A sum of squares for two coupled anharmonic coordinates

(a) A particle in two dimensions has H = −∇² + V with V = 4x⁴ + y⁴ + x²/2 + xy/2 (ħ²/2m = 1). E₀ is its lowest energy. Enclose E₀ between a sum of squares and a Gaussian.
(b) As in (a), with V = 4x⁴ + 4y⁴ + x²/2 + xy/2.
(c) As in (a), with V = 4x⁴ + 9y⁴ + x²/2 + xy/2.

Bounds are rounded outwards (lower ones down, upper ones up). Gaps and percentages come from the rounded numbers as printed.

(a) For any real vector field W, H = ΣAᵢ†Aᵢ + U with Aᵢ = ∂ᵢ + Wᵢ and U = V + div W − |W|². So E₀ ≥ min U.

W = (x, y) has div W = 2 and |W|² = x² + y², so
  U = 4x⁴ + y⁴ − x²/2 + xy/2 − y² + 2
    = 4(x² − y²/8 − 1/16)² + (15/16)(y² − 17/30)² + (xy + 1/4)² + 389/240
and E₀ ≥ 389/240 > 1.62.

W = (3x/2, y) has div W = 5/2 and |W|² = 9x²/4 + y², so
  U = 4x⁴ + y⁴ − 7x²/4 + xy/2 − y² + 5/2
    = 4(x² − y²/8 − 7/32)² + (15/16)(y² − 13/20)² + (xy + 1/4)² + 37/20
and E₀ ≥ 37/20 = 1.85.

W = (5x/3 + y/12, x/12 + y) has div W = 8/3 and |W|² = 401x²/144 + 4xy/9 + 145y²/144, so
  U = 4x⁴ + y⁴ − 329x²/144 + xy/18 − 145y²/144 + 8/3
    = 4(x² − y²/24 − 329/1152)² + (143/144)(y² − 293/528)² + (1/3)(xy + 1/12)² + 19315/9504
and E₀ ≥ 19315/9504 > 2.03.

Upper bound. Let ψ² be Gaussian with covariance C = [[α, κ], [κ, β]] and mean 0, so that its kinetic energy is tr C⁻¹/4. Here ⟨V⟩ = 12α² + 3β² + α/2 + κ/2. With α = 1/5, β = 2/5 and κ = 0, E₀ ≤ (5/4 + 5/8) + (12/25 + 12/25 + 1/10) = 587/200 < 2.94.

So 2.03 ≤ E₀ ≤ 2.94, a gap of 32% of the zero-point energy (2.86). Numerically (uncertified) E₀ ≈ 2.853. On the same scale the lower bounds 1.62, 1.85 and 2.03 miss it by 43%, 35% and 29%, and the upper by 3.0%.

(b) W = (3x/2, 3y/2) has div W = 3 and |W|² = 9x²/4 + 9y²/4, so
  U = 4x⁴ + 4y⁴ − 7x²/4 + xy/2 − 9y²/4 + 3
    = 4(x² − y²/16 − 1/4)² + (255/64)(y² − 28/85)² + x²y²/2 + (1/4)(x + y)² + 197/85
and E₀ ≥ 197/85 > 2.31.

W = (5x/3 + y/12, x/12 + 4y/3) has div W = 3 and |W|² = 401x²/144 + xy/2 + 257y²/144, so
  U = 4x⁴ + 4y⁴ − 329x²/144 − 257y²/144 + 3
    = 4(x² − 329/1152)² + 4(y² − 257/1152)² + 410519/165888
and E₀ ≥ 410519/165888 > 2.47.

Upper bound. Here ⟨V⟩ = 12α² + 12β² + α/2 + κ/2. With α = 1/5, β = 1/5 and κ = 0, E₀ ≤ (5/4 + 5/4) + (12/25 + 12/25 + 1/10) = 89/25 = 3.56.

So 2.47 ≤ E₀ ≤ 3.56, a gap of 31% of the zero-point energy (3.48). Numerically (uncertified) E₀ ≈ 3.477. On the same scale the lower bounds 2.31 and 2.47 miss it by 34% and 29%, and the upper by 2.4%.

(c) W = (2x, 2y) has div W = 4 and |W|² = 4x² + 4y², so
  U = 4x⁴ + 9y⁴ − 7x²/2 + xy/2 − 4y² + 4
    = 4(x² − y²/16 − 7/16)² + (575/64)(y² − 27/115)² + (1/2)(xy + 1/2)² + 481/184
and E₀ ≥ 481/184 > 2.61.

W = (3x/2 + y/10, x/10 + 2y) has div W = 7/2 and |W|² = 113x²/50 + 7xy/10 + 401y²/100, so
  U = 4x⁴ + 9y⁴ − 44x²/25 − xy/5 − 401y²/100 + 7/2
    = 4(x² − y²/24 − 11/50)² + (1295/144)(y² − 42/185)² + (1/3)(xy − 3/10)² + 65048/23125
and E₀ ≥ 65048/23125 > 2.81.

Upper bound. Here ⟨V⟩ = 12α² + 27β² + α/2 + κ/2. With α = 1/4, β = 1/6 and κ = −1/300, E₀ ≤ (3750/3749 + 5625/3749) + (3/4 + 3/4 + 1/8 − 1/600) < 4.13.

So 2.81 ≤ E₀ ≤ 4.13, a gap of 33% of the zero-point energy (4.00). Numerically (uncertified) E₀ ≈ 4.000. On the same scale the lower bounds 2.61 and 2.81 miss it by 35% and 30%, and the upper by 3.3%.